Consistent marginals for a spin-½ chain with XXX, XZ, ZX and YY terms

Each site n ∈ ℤ has a spin ½, with Pauli matrices Xₙ, Yₙ, Zₙ, and

H = Σₙ [XₙXₙ₊₁Xₙ₊₂ − 0.75 (XₙZₙ₊₁ + ZₙXₙ₊₁) − 1.5 YₙYₙ₊₁].

Bound the ground-state energy per site, e, by requiring a cluster's density matrix to look translation invariant.

Gaps and percentages come from the printed, rounded numbers, unless stated otherwise.

On sites 1, 2, 3, sharing each term equally among its copies gives

K = X₁X₂X₃ − (3/8) (X₁Z₂ + X₂Z₃ + Z₁X₂ + Z₂X₃) − (3/4) (Y₁Y₂ + Y₂Y₃),

whose translates add up to H. The lowest of the 8 levels of K is −(3 + √67)/4 ≈ −2.7963. So e ≥ −2.797 (bounds are verified and rounded outwards). Averaged over translations, the true state has the same reduced density matrix (marginal) on sites 1, 2 and on 2, 3, and minimizing ⟨K⟩ under that condition raises the bound to −2.680. To see what matters, each row below requires one more operator to have the same mean on all its copies in the cluster. Each was picked for its gain and simplicity, from up to 13 tried at that step.

operator | copies' means in the previous optimal density matrix | e ≥ | part of the full gain so far
Zₙ | 0.37, 0.00, 0.37 | −2.691 | 91%
Xₙ | 0.24, −0.04, 0.24 | −2.680 | 100%

The multipliers of these conditions add terms that cancel between translates. Rounded, they give the certificate

K′ = X₁X₂X₃ − 0.375 X₁Z₂ − 0.375 X₂Z₃ − 0.375 Z₁X₂ − 0.375 Z₂X₃ − 0.75 Y₁Y₂ − 0.75 Y₂Y₃ + 0.3 Z₁ − 0.6 Z₂ + 0.3 Z₃ + 0.05 X₁ − 0.1 X₂ + 0.05 X₃.

The lowest of the 8 levels of K′ is −2.6805. So e ≥ −2.681. The last row's −2.680 uses the multipliers before rounding, in a separate certificate.

On sites 1…4, equal shares give −2.412, and equal marginals on 1, 2, 3 and on 2, 3, 4 give −2.217.

operator | copies' means in the previous optimal density matrix | e ≥ | part of the full gain so far | lost if only this row is dropped (from unrounded values)
XₙZₙ₊₁ | 0.69, 0.24, 0.73 | −2.330 | 42% | 14%
Xₙ | 0.51, 0.09, −0.03, 0.55 | −2.267 | 74% | 12%
ZₙXₙ₊₁ | 0.54, 0.40, 0.40 | −2.246 | 85% | 14%
YₙYₙ₊₁ | 0.72, 0.82, 0.72 | −2.230 | 93% | 8%
Zₙ | 0.20, 0.05, 0.05, 0.20 | −2.229 | 94% | 0.6%

Rounded, the multipliers of these conditions give

K″ = 0.5 X₁X₂X₃ + 0.5 X₂X₃X₄ − 0.28 X₁Z₂ − 0.53 X₂Z₃ + 0.06 X₃Z₄ + 0.06 Z₁X₂ − 0.53 Z₂X₃ − 0.28 Z₃X₄ − 0.68 Y₁Y₂ − 0.14 Y₂Y₃ − 0.68 Y₃Y₄ + 0.08 X₁ − 0.08 X₂ − 0.08 X₃ + 0.08 X₄ + 0.01 Z₁ − 0.01 Z₂ − 0.01 Z₃ + 0.01 Z₄.

The lowest of the 16 levels of K″ is −2.2348. So e ≥ −2.235. The last row's −2.229 uses the multipliers before rounding, and the full −2.217 uses all the conditions, in separate certificates.

Matrix-product states of bond dimension χ give e ≤ −2.025 (χ = 2), −2.040 (χ = 4) and −2.049 (χ = 8 to 32). The best product state found has −1.500, so the correlation energy is about 0.549. The table's three lower bounds impose no condition, equal means for the terms of H, and equal marginals. The gap from the third to −2.049 is given relative to the correlation energy.

cluster | states | no condition | terms of H | marginals | gap | time
1, 2, 3 | 8 | −2.797 | −2.797 | −2.680 | 115% | 0.01 s
1…4 | 16 | −2.412 | −2.254 | −2.217 | 31% | 0.01 s
1…5 | 32 | −2.362 | −2.216 | −2.190 | 26% | 0.02 s
1…6 | 64 | −2.251 | −2.145 | −2.102 | 9.7% | 0.1 s
1…7 | 128 | −2.242 | −2.112 | −2.100 | 9.3% | 2 s

Hence −2.100 ≤ e ≤ −2.049. The lower bound comes from the marginals on sites 1…7, by a separate certificate that is not printed. On sites 1…7, operators outside H close 19% of the gap left at −2.112.

uncertified mean | optimum on 3 spins | on 7 | trial state
XₙXₙ₊₁Xₙ₊₂ | −0.918 | −0.335 | −0.352
XₙZₙ₊₁ | 0.229 | 0.442 | 0.438
ZₙXₙ₊₁ | 0.229 | 0.442 | 0.438
YₙYₙ₊₁ | 0.945 | 0.735 | 0.694
Zₙ | 0.229 | 0.147 | 0.256
Xₙ | 0.027 | 0.075 | 0.219

The optimum has entropy under 0.01 bits on sites 1, 2, 3 but 0.96 on 1, 2, a drop that no translation-invariant state can have. On 1…7 the drop is 0.98 bits.

With coefficient g on O = YₙYₙ₊₁, equal marginals within sites 1…6 and freshly optimized trial states with χ ≤ 16 give:

g | e ≥ | e ≤ | product state | gap | ⟨O⟩ at the optimum | in the trial state
−0.375 | −1.415 | −1.398 | −1.320 | 22% | 0.324 | 0.236
−0.75 | −1.597 | −1.567 | −1.320 | 12% | 0.592 | 0.590
−1.5 | −2.102 | −2.049 | −1.500 | 9.7% | 0.740 | 0.694
−2.25 | −2.695 | −2.613 | −2.250 | 23% | 0.835 | 0.823
−3 | −3.345 | −3.270 | −3.000 | 28% | 0.893 | 0.909